Anticommuting sets for the Majorana–Hubbard model on a graph of six sites and eleven bonds

The γᵢ are Hermitian, with γᵢγⱼ + γⱼγᵢ = 2δᵢⱼ, and act on 8 states, of both fermion parities. A string is a Hermitian product such as iγ₁γ₂, and squares to 1. Enclose the lowest eigenvalue E₀ of
  (a) H = −iγ₁γ₂ − iγ₁γ₃ + 3iγ₂γ₃ − 2iγ₂γ₄ − 2iγ₂γ₅ + 3iγ₂γ₆ − 2iγ₃γ₄ − 2iγ₃γ₅ + 3iγ₃γ₆ − 2iγ₄γ₆ − 2iγ₅γ₆ + 2γ₁γ₂γ₄γ₆ + 2γ₁γ₂γ₅γ₆ − 2γ₃γ₄γ₅γ₆
  (b) H = iγ₁γ₂ + iγ₁γ₃ + iγ₂γ₃ + iγ₂γ₄ + iγ₂γ₅ + iγ₂γ₆ + iγ₃γ₄ + iγ₃γ₅ + iγ₃γ₆ + iγ₄γ₆ + iγ₅γ₆ + 3γ₁γ₂γ₄γ₆ + 3γ₁γ₃γ₅γ₆

Bounds are rounded outwards (lower ones down, upper ones up). Percentages come from the rounded numbers as printed.

(a) Giving each term its own lowest eigenvalue, E₀ ≥ −29. These terms anticommute:
  iγ₁γ₂ with iγ₁γ₃, iγ₂γ₃, iγ₂γ₄, iγ₂γ₅, iγ₂γ₆
  iγ₁γ₃ with iγ₂γ₃, iγ₃γ₄, iγ₃γ₅, iγ₃γ₆, γ₁γ₂γ₄γ₆, γ₁γ₂γ₅γ₆, γ₃γ₄γ₅γ₆
  iγ₂γ₃ with iγ₂γ₄, iγ₂γ₅, iγ₂γ₆, iγ₃γ₄, iγ₃γ₅, iγ₃γ₆, γ₁γ₂γ₄γ₆, γ₁γ₂γ₅γ₆, γ₃γ₄γ₅γ₆
  iγ₂γ₄ with iγ₂γ₅, iγ₂γ₆, iγ₃γ₄, iγ₄γ₆, γ₁γ₂γ₅γ₆, γ₃γ₄γ₅γ₆
  iγ₂γ₅ with iγ₂γ₆, iγ₃γ₅, iγ₅γ₆, γ₁γ₂γ₄γ₆, γ₃γ₄γ₅γ₆
  iγ₂γ₆ with iγ₃γ₆, iγ₄γ₆, iγ₅γ₆, γ₃γ₄γ₅γ₆
  iγ₃γ₄ with iγ₃γ₅, iγ₃γ₆, iγ₄γ₆, γ₁γ₂γ₄γ₆
  iγ₃γ₅ with iγ₃γ₆, iγ₅γ₆, γ₁γ₂γ₅γ₆
  iγ₃γ₆ with iγ₄γ₆, iγ₅γ₆, γ₁γ₂γ₄γ₆, γ₁γ₂γ₅γ₆
  iγ₄γ₆ with iγ₅γ₆, γ₁γ₂γ₅γ₆
  iγ₅γ₆ with γ₁γ₂γ₄γ₆
  γ₁γ₂γ₄γ₆ with γ₁γ₂γ₅γ₆
A sum Σ aP of mutually anticommuting strings squares to Σ a², so it is at least −√(Σ a²). Splitting the terms into such groups,
  −iγ₁γ₃ − 2iγ₃γ₄ − 2iγ₃γ₅ + 3iγ₃γ₆ ≥ −√(1 + 4 + 4 + 9) = −3√2
  3iγ₂γ₃ − 2iγ₂γ₄ − 2iγ₂γ₅ + 3iγ₂γ₆ − 2γ₃γ₄γ₅γ₆ ≥ −√(9 + 4 + 4 + 9 + 4) = −√30
  −2iγ₄γ₆ − 2iγ₅γ₆ ≥ −√(4 + 4) = −2√2
  2γ₁γ₂γ₄γ₆ + 2γ₁γ₂γ₅γ₆ ≥ −√(4 + 4) = −2√2
  −iγ₁γ₂ ≥ −1
and E₀ ≥ −1 − 7√2 − √30 ≥ −16.3768.

Putting a = ⟨P⟩ gives Σ⟨P⟩² ≤ 1 on any such set. These inequalities can be added with weights, even where the sets overlap. The weighted sets
  1 × {iγ₁γ₂, iγ₂γ₃, iγ₂γ₄, iγ₂γ₅, iγ₂γ₆}
  2 × {iγ₁γ₃, iγ₂γ₃, iγ₃γ₄, iγ₃γ₅, iγ₃γ₆}
  2 × {iγ₂γ₆, iγ₃γ₆, iγ₄γ₆, iγ₅γ₆}
  2 × {iγ₁γ₃, iγ₂γ₃, iγ₃γ₆, γ₁γ₂γ₄γ₆, γ₁γ₂γ₅γ₆}
  2 × {iγ₂γ₃, iγ₂γ₄, iγ₂γ₅, iγ₂γ₆, γ₃γ₄γ₅γ₆}
add up to ⟨iγ₁γ₂⟩² + 4⟨iγ₁γ₃⟩² + 7⟨iγ₂γ₃⟩² + 3⟨iγ₂γ₄⟩² + 3⟨iγ₂γ₅⟩² + 5⟨iγ₂γ₆⟩² + 2⟨iγ₃γ₄⟩² + 2⟨iγ₃γ₅⟩² + 6⟨iγ₃γ₆⟩² + 2⟨iγ₄γ₆⟩² + 2⟨iγ₅γ₆⟩² + 2⟨γ₁γ₂γ₄γ₆⟩² + 2⟨γ₁γ₂γ₅γ₆⟩² + 2⟨γ₃γ₄γ₅γ₆⟩² ≤ 9. By Cauchy–Schwarz, with each squared coupling divided by its coefficient in that sum,
  ⟨H⟩² ≤ 9·(1 + 1/4 + 9/7 + 4/3 + 4/3 + 9/5 + 4/2 + 4/2 + 9/6 + 4/2 + 4/2 + 4/2 + 4/2 + 4/2) = 28353/140,
so E₀ ≥ −14.2311.

For an upper bound, start from the state with iγ₁γ₂ = iγ₅γ₆ = 1, iγ₃γ₄ = −1. With c = cos θ and s = sin θ, U = exp(iθG/2) has U†PU = cP + i·sPG if P anticommutes with G. Apply U in turn for
  G = iγ₄γ₅, c₁ = 3/5, s₁ = −4/5
  G = γ₁γ₃γ₅γ₆, c₂ = 21/29, s₂ = −20/29
  G = γ₁γ₂γ₃γ₅, c₃ = 4/5, s₃ = −3/5
Only products of the fixed strings have nonzero means in the starting state, so ⟨iγ₁γ₂⟩ = ⟨γ₃γ₄γ₅γ₆⟩ = c₂ = 21/29, ⟨iγ₁γ₃⟩ = ⟨iγ₂γ₅⟩ = 0, ⟨iγ₂γ₃⟩ = c₁s₂ = −12/29, ⟨iγ₂γ₄⟩ = −s₁s₂s₃ = 48/145, ⟨iγ₂γ₆⟩ = −s₁s₂c₃ = −64/145, ⟨iγ₃γ₄⟩ = ⟨γ₁γ₂γ₅γ₆⟩ = −c₁c₂c₃ = −252/725, ⟨iγ₃γ₅⟩ = −s₁ = 4/5, ⟨iγ₃γ₆⟩ = c₁c₂s₃ = −189/725, ⟨iγ₄γ₆⟩ = −s₁c₂ = 84/145, ⟨iγ₅γ₆⟩ = c₁c₃ = 12/25, ⟨γ₁γ₂γ₄γ₆⟩ = s₁ = −4/5. This gives ⟨H⟩ = −21/29 + 3·(−12/29) − 2·(48/145) + 3·(−64/145) − 2·(−252/725) − 2·(4/5) + 3·(−189/725) − 2·(84/145) − 2·(12/25) + 2·(−4/5) + 2·(−252/725) − 2·(21/29) = −8338/725 ≤ −11.5006.

Hence −14.2311 ≤ E₀ ≤ −11.5006, a gap of 24% of the trial energy's depth below the spectrum's mean (at 0). Numerically (uncertified) E₀ ≈ −11.5636, so the lower bound has 98% of the slack. In the numerical ground state the sets have Σ⟨P⟩² ≈ 1.00, 1.00, 0.83, 1.00, 1.00. Equality in the bound would need, among other things, ⟨iγ₃γ₄⟩ ≈ 0.63, ⟨iγ₂γ₅⟩ ≈ 0.42 and ⟨γ₁γ₂γ₅γ₆⟩ ≈ −0.63, where that state has −0.31, −0.01 and −0.31.

(b) Term by term, E₀ ≥ −17. These terms anticommute:
  iγ₁γ₂ with iγ₁γ₃, iγ₂γ₃, iγ₂γ₄, iγ₂γ₅, iγ₂γ₆, γ₁γ₃γ₅γ₆
  iγ₁γ₃ with iγ₂γ₃, iγ₃γ₄, iγ₃γ₅, iγ₃γ₆, γ₁γ₂γ₄γ₆
  iγ₂γ₃ with iγ₂γ₄, iγ₂γ₅, iγ₂γ₆, iγ₃γ₄, iγ₃γ₅, iγ₃γ₆, γ₁γ₂γ₄γ₆, γ₁γ₃γ₅γ₆
  iγ₂γ₄ with iγ₂γ₅, iγ₂γ₆, iγ₃γ₄, iγ₄γ₆
  iγ₂γ₅ with iγ₂γ₆, iγ₃γ₅, iγ₅γ₆, γ₁γ₂γ₄γ₆, γ₁γ₃γ₅γ₆
  iγ₂γ₆ with iγ₃γ₆, iγ₄γ₆, iγ₅γ₆, γ₁γ₃γ₅γ₆
  iγ₃γ₄ with iγ₃γ₅, iγ₃γ₆, iγ₄γ₆, γ₁γ₂γ₄γ₆, γ₁γ₃γ₅γ₆
  iγ₃γ₅ with iγ₃γ₆, iγ₅γ₆
  iγ₃γ₆ with iγ₄γ₆, iγ₅γ₆, γ₁γ₂γ₄γ₆
  iγ₄γ₆ with iγ₅γ₆, γ₁γ₃γ₅γ₆
  iγ₅γ₆ with γ₁γ₂γ₄γ₆
Grouping the terms,
  iγ₁γ₂ + iγ₂γ₃ + iγ₂γ₅ + iγ₂γ₆ + 3γ₁γ₃γ₅γ₆ ≥ −√(1 + 1 + 1 + 1 + 9) = −√13
  iγ₁γ₃ + iγ₃γ₄ + iγ₃γ₆ + 3γ₁γ₂γ₄γ₆ ≥ −√(1 + 1 + 1 + 9) = −2√3
  iγ₂γ₄ + iγ₄γ₆ ≥ −√(1 + 1) = −√2
  iγ₃γ₅ + iγ₅γ₆ ≥ −√(1 + 1) = −√2
and E₀ ≥ −2√2 − 2√3 − √13 ≥ −9.8981.

The weighted sets
  1 × {iγ₁γ₂, iγ₂γ₃, iγ₂γ₄, iγ₂γ₅, iγ₂γ₆}
  1 × {iγ₁γ₃, iγ₂γ₃, iγ₃γ₄, iγ₃γ₅, iγ₃γ₆}
  1 × {iγ₁γ₃, iγ₂γ₃, iγ₃γ₄, iγ₃γ₆, γ₁γ₂γ₄γ₆}
  1 × {iγ₂γ₅, iγ₅γ₆, γ₁γ₂γ₄γ₆}
  1 × {iγ₃γ₆, iγ₅γ₆, γ₁γ₂γ₄γ₆}
  1 × {iγ₁γ₂, iγ₂γ₃, iγ₂γ₅, iγ₂γ₆, γ₁γ₃γ₅γ₆}
  1 × {iγ₃γ₄, iγ₄γ₆, γ₁γ₃γ₅γ₆}
  1 × {iγ₂γ₆, iγ₄γ₆, γ₁γ₃γ₅γ₆}
add up to 2⟨iγ₁γ₂⟩² + 2⟨iγ₁γ₃⟩² + 4⟨iγ₂γ₃⟩² + ⟨iγ₂γ₄⟩² + 3⟨iγ₂γ₅⟩² + 3⟨iγ₂γ₆⟩² + 3⟨iγ₃γ₄⟩² + ⟨iγ₃γ₅⟩² + 3⟨iγ₃γ₆⟩² + 2⟨iγ₄γ₆⟩² + 2⟨iγ₅γ₆⟩² + 3⟨γ₁γ₂γ₄γ₆⟩² + 3⟨γ₁γ₃γ₅γ₆⟩² ≤ 8. By Cauchy–Schwarz,
  ⟨H⟩² ≤ 8·(1/2 + 1/2 + 1/4 + 1 + 1/3 + 1/3 + 1/3 + 1 + 1/3 + 1/2 + 1/2 + 9/3 + 9/3) = 278/3,
so E₀ ≥ −9.6264.

For an upper bound, start from the state with iγ₁γ₃ = iγ₂γ₄ = iγ₅γ₆ = −1. Apply U in turn for
  G = iγ₃γ₆, c₁ = 3/5, s₁ = 4/5
  G = iγ₁γ₂, c₂ = 24/25, s₂ = 7/25
  G = iγ₂γ₆, c₃ = 24/25, s₃ = −7/25
  G = iγ₁γ₅, c₄ = 24/25, s₄ = −7/25
Then ⟨iγ₁γ₂⟩ = s₁c₂s₃c₄ − c₁s₃s₄ = −19803/78125, ⟨iγ₁γ₃⟩ = −c₁c₂c₄ − s₁s₄ = −1028/3125, ⟨iγ₂γ₃⟩ = −c₁s₂c₃ = −504/3125, ⟨iγ₂γ₄⟩ = ⟨γ₁γ₃γ₅γ₆⟩ = −c₂c₃ = −576/625, ⟨iγ₂γ₅⟩ = −c₁s₃c₄ − s₁c₂s₃s₄ = 7896/78125, ⟨iγ₂γ₆⟩ = −s₁s₂ = −28/125, ⟨iγ₃γ₄⟩ = 0, ⟨iγ₃γ₅⟩ = ⟨γ₁γ₂γ₄γ₆⟩ = −s₁c₄ + c₁c₂s₄ = −2904/3125, ⟨iγ₃γ₆⟩ = c₁s₂s₃ = −147/3125, ⟨iγ₄γ₆⟩ = c₂s₃ = −168/625, ⟨iγ₅γ₆⟩ = −c₁c₃c₄ − s₁c₂c₃s₄ = −27072/78125. This gives ⟨H⟩ = −19803/78125 − 1028/3125 − 504/3125 − 576/625 + 7896/78125 − 28/125 − 2904/3125 − 147/3125 − 168/625 − 27072/78125 + 3·(−2904/3125) + 3·(−576/625) ≤ −8.9325.

Hence −9.6264 ≤ E₀ ≤ −8.9325, a gap of 7.8% of the trial energy's depth below the spectrum's mean (at 0). Numerically E₀ ≈ −8.9798, so the lower bound has 93% of the slack. In the ground state the sets have Σ⟨P⟩² ≈ 1.00, 1.00, 1.00, 0.98, 1.00, 1.00, 0.94, 0.97. Equality in the bound would need, among other things, ⟨iγ₂γ₅⟩ ≈ −0.28, ⟨iγ₃γ₄⟩ ≈ −0.28 and ⟨iγ₃γ₆⟩ ≈ −0.28, where that state has 0.08, 0.07 and −0.14.